Ising model on the close-packed bilayer, with J₁, J₁′ and J₃

The infinite close-packed bilayer consists of the integer points (x, y, z) with z = 0 or 1 and x − y ≡ z mod 3, with metric R² = x² + xy + y² + 2z². Each site has a spin σ = ±1, and H = Σ J σᵢσⱼ, counting each pair once, with couplings labelled by symmetry class.

class | R² | example | pairs per site
1 | 3 | (0,0,0) to (1,1,0), Δz = 0 | 3
1′ | 3 | (0,0,0) to (1,0,1), Δz = ±1 | 3/2
3 | 9 | (0,0,0) to (3,0,0), Δz = 0 | 3

Bound the ground-state energy per site, E₀, for (J₁, J₁′, J₃) = (−3, 1, 2), (2, 2, 1), (8, 8, −1), (3, 3, −1) and (12, −7, −1).

With spatial averages C = ⟨σᵢσⱼ⟩, the energy per site is E = 3J₁C₁ + (3/2)J₁′C₁′ + 3J₃C₃. An inequality that holds in every state of a small cluster can be averaged over all the cluster's symmetry images. That makes it a linear constraint on these moments in any configuration, periodic or not. Below, a, b, c, … are the values on a cluster's sites, in order, and brackets give the classes of their pairs. Each step adds a constraint that the last optimum violates, and minimizes E again. The steps were picked from a wider search, with the final certificate known.

For (−3, 1, 2), E = −9C₁ + (3/2)C₁′ + 6C₃. Term by term, E ≥ −33/2 at the moments (C₁, C₁′, C₃) = (1, −1, −1).
On the triangle a (0,0,0), b (3,0,0), c (1,1,0) [ac, bc in class 1; ab in 3], ⟨(a+b−c)²⟩ = 3 − 4C₁ + 2C₃ ≥ 1, as the sum is odd, so L₁ = 1 − 2C₁ + C₃ ≥ 0. It was −2 at the last optimum; now linear programming gives E ≥ −15/2 at (0, −1, −1).
On the equilateral triangle a (0,0,0), b (3,0,0), c (0,3,0) [all pairs in class 3], (a+b+c)² ≥ 1 gives L₂ = 1 + 3C₃ ≥ 0. It was −2; now E ≥ −13/2 at (1/3, −1, −1/3).
On (0,0,0), (1,1,0), (1,0,1) [ab in 1; ac, bc in 1′], (a+b+c)² ≥ 1 gives L₃ = 1 + C₁ + 2C₁′ ≥ 0. It was −2/3; now E ≥ −6 at (1/3, −2/3, −1/3).
The certificate is E + 6 = (39/8)L₁ + (3/8)L₂ + (3/4)L₃, in which no term is negative. From above, a search of periodic cells suggests σ = −1 only where x − y + z ≡ 0, 1 mod 4 (8-site cell). Per cell 8 of 24, 10 of 12 and 16 of 24 pairs are antiparallel, which matches the optimum, so E₀ = −6.
Relative to the ordering energy (a uniformly random configuration’s energy minus this one’s), 6, the gap went 175%, 25%, 8.3%, 0, and dropping one constraint reopens it to 108% (L₁), 13% (L₂) or 8.3% (L₃). For general couplings the multipliers are (3J₁′ − 12J₁)/8 on L₁, (4J₁ − J₁′ + 8J₃)/8 on L₂ and 3J₁′/4 on L₃. Varying J₁′ alone, the proof holds for 0 ≤ J₁′ ≤ 4. Below 0 the structure is beaten by σ = −1 only where x − y − z ≡ 0, 1 mod 4 (8-site cell), with moments (1/3, 2/3, −1/3). Above 4 it is beaten by σ = −1 only where z ≡ 0 mod 2 (2-site cell), with moments (1, −1, 1).

For (2, 2, 1), E = 6C₁ + 3C₁′ + 3C₃. With L₁ to L₃, E ≥ −7 at (−1, 0, −1/3).
On (0,0,0), (1,1,0), (−1,2,0) [all pairs in class 1], (a+b+c)² ≥ 1 gives L₄ = 1 + 3C₁ ≥ 0. It was −2; now E ≥ −4 at (−1/3, −1/3, −1/3).
The certificate is E + 4 = L₂ + (3/2)L₃ + (3/2)L₄. Take σ = −1 only where x + y ≡ 0 mod 2 (4-site cell). Per cell 8 of 12, 4 of 6 and 8 of 12 pairs are antiparallel, which matches the optimum, so E₀ = −4.
Relative to the ordering energy, 4, the gap went 75%, 0, and dropping one constraint reopens it to 50% (L₂), 50% (L₃) or 75% (L₄). As C₁′ = −1/3 + (1/2)L₃ − (1/6)L₄, any configuration within ε of E₀ has −1/3 − (1/9)ε ≤ C₁′ ≤ −1/3 + (1/3)ε.

For (8, 8, −1), E = 24C₁ + 12C₁′ − 3C₃. With L₁ to L₄, E ≥ −15 at (−1/3, −1/3, 1).
On a (2,−1,0), b (0,0,0), c (3,0,0), d (1,1,0), e (1,0,1), f (0,2,1) [ab, ac, ad, bd, cd, ef in 1; ae, be, de, df in 1′; bf, ce in a further class 2, with R² = 6; bc in 3; af, cf in a further class 3′, with R² = 9], ⟨(a+2b−c+d+2e+f)²⟩ = 12 + 10C₁ + 18C₁′ − 4C₃, so L₅ = 6 + 5C₁ + 9C₁′ − 2C₃ ≥ 0. It was −2/3; now E ≥ −127/9 at (−1/3, −7/27, 1).
On a (0,0,0), b (1,1,0), c (−1,2,0), d (0,3,0), e (1,0,1), f (0,2,1), add these lines, whose means follow the arrows:
  bc + bd + cd + ef → 4C₁
  2df + ae + be + bf + cf → 6C₁′
  −2ad → −2C₃
  ce − af → 0, in class 2
Over 2⁶ states the least sum is −4, so L₆ = 2 + 2C₁ + 3C₁′ − C₃ ≥ 0. It was −4/9; now E ≥ −13 at (−1/3, −1/3, 1/3).
The certificate is E + 13 = (3/2)L₃ + (11/2)L₄ + 3L₆. Take σ = −1 only where y + 2z ≡ 0, 1 mod 4 (8-site cell). Per cell 16 of 24, 8 of 12 and 8 of 24 pairs are antiparallel, which matches the optimum, so E₀ = −13.
Relative to the ordering energy, 13, the gap went 15%, 8.5%, 0, and dropping one constraint reopens it to 5.1% (L₃), 85% (L₄) or 8.5% (L₆). The simpler choice of σ = −1 only where 3x + z ≡ 0, 1, 6 mod 9 (6-site cell) has moments (−1/3, −1/9, 1), so the certificate's nonzero term is L₃ = 4/9, and it lies (3/2)·(4/9) = 2/3 above the lower bound.

For (3, 3, −1), E = 9C₁ + (9/2)C₁′ − 3C₃. With L₁ to L₆, E ≥ −13/2 at (−1/3, −1/9, 1).
The certificate is E + 13/2 = 2L₄ + (3/2)L₆ + (3/2)(1 − C₃). Take σ = −1 only where 3x + z ≡ 0, 1, 6 mod 9 (6-site cell). Per cell 12 of 18, 5 of 9 and 0 of 18 pairs are antiparallel, which matches the optimum, so E₀ = −13/2.
Relative to the ordering energy, 13/2, dropping one constraint reopens the gap to 62% (L₄) or 10% (L₆). For general couplings the multipliers are (3J₁ − J₁′)/3 on L₄, J₁′/2 on L₆ and (−J₁′ − 6J₃)/2 on (1 − C₃). Varying J₁′ alone, the proof holds for 0 ≤ J₁′ ≤ 6. Below 0 the structure is beaten by σ = +1 only where y ≡ 0 mod 3 (6-site cell), with moments (−1/3, 1/9, 1). Above 6 it is beaten by σ = −1 only where y + 2z ≡ 0, 1 mod 4 (8-site cell), with moments (−1/3, −1/3, 1/3).

For (12, −7, −1), E = 36C₁ − (21/2)C₁′ − 3C₃. With L₁ to L₆, E ≥ −51/2 at (−1/3, 1, 1).
On the sites of L₃, (a+b−c)² ≥ 1 gives L₇ = 1 + C₁ − 2C₁′ ≥ 0. It was −4/3; now E ≥ −37/2 at (−1/3, 1/3, 1).
On the sites of L₅, ⟨(a+2b−c+d−2e−f)²⟩ = 12 + 10C₁ − 18C₁′ − 4C₃, so L₈ = 6 + 5C₁ − 9C₁′ − 2C₃ ≥ 0. It was −2/3; now E ≥ −319/18 at (−1/3, 7/27, 1).
On the sites of L₆, add:
  bc + bd + cd + ef → 4C₁
  −(ae + be + bf + cf) − 2df → −6C₁′
  −2ad → −2C₃
  af − ce → 0, in class 2
Over 2⁶ states the least sum is −4, so L₉ = 2 + 2C₁ − 3C₁′ − C₃ ≥ 0. It was −4/9; now E ≥ −33/2 at (−1/3, 1/3, 1/3).
The certificate is E + 33/2 = (39/4)L₄ + (3/4)L₇ + 3L₉. Take σ = −1 only where y ≡ 0, 1 mod 4 (8-site cell). Per cell 16 of 24, 4 of 12 and 8 of 24 pairs are antiparallel, which matches the optimum, so E₀ = −33/2.
Relative to the ordering energy, 33/2, the gap went 55%, 12%, 7.4%, 0, and dropping one constraint reopens it to 118% (L₄), 2.0% (L₇) or 7.4% (L₉). The simpler choice of σ = +1 only where y ≡ 0 mod 3 (6-site cell) has moments (−1/3, 1/9, 1), so the certificate's nonzero term is L₇ = 4/9, and it lies (3/4)·(4/9) = 1/3 above the lower bound.

The searches whose results were kept took 0.8 s.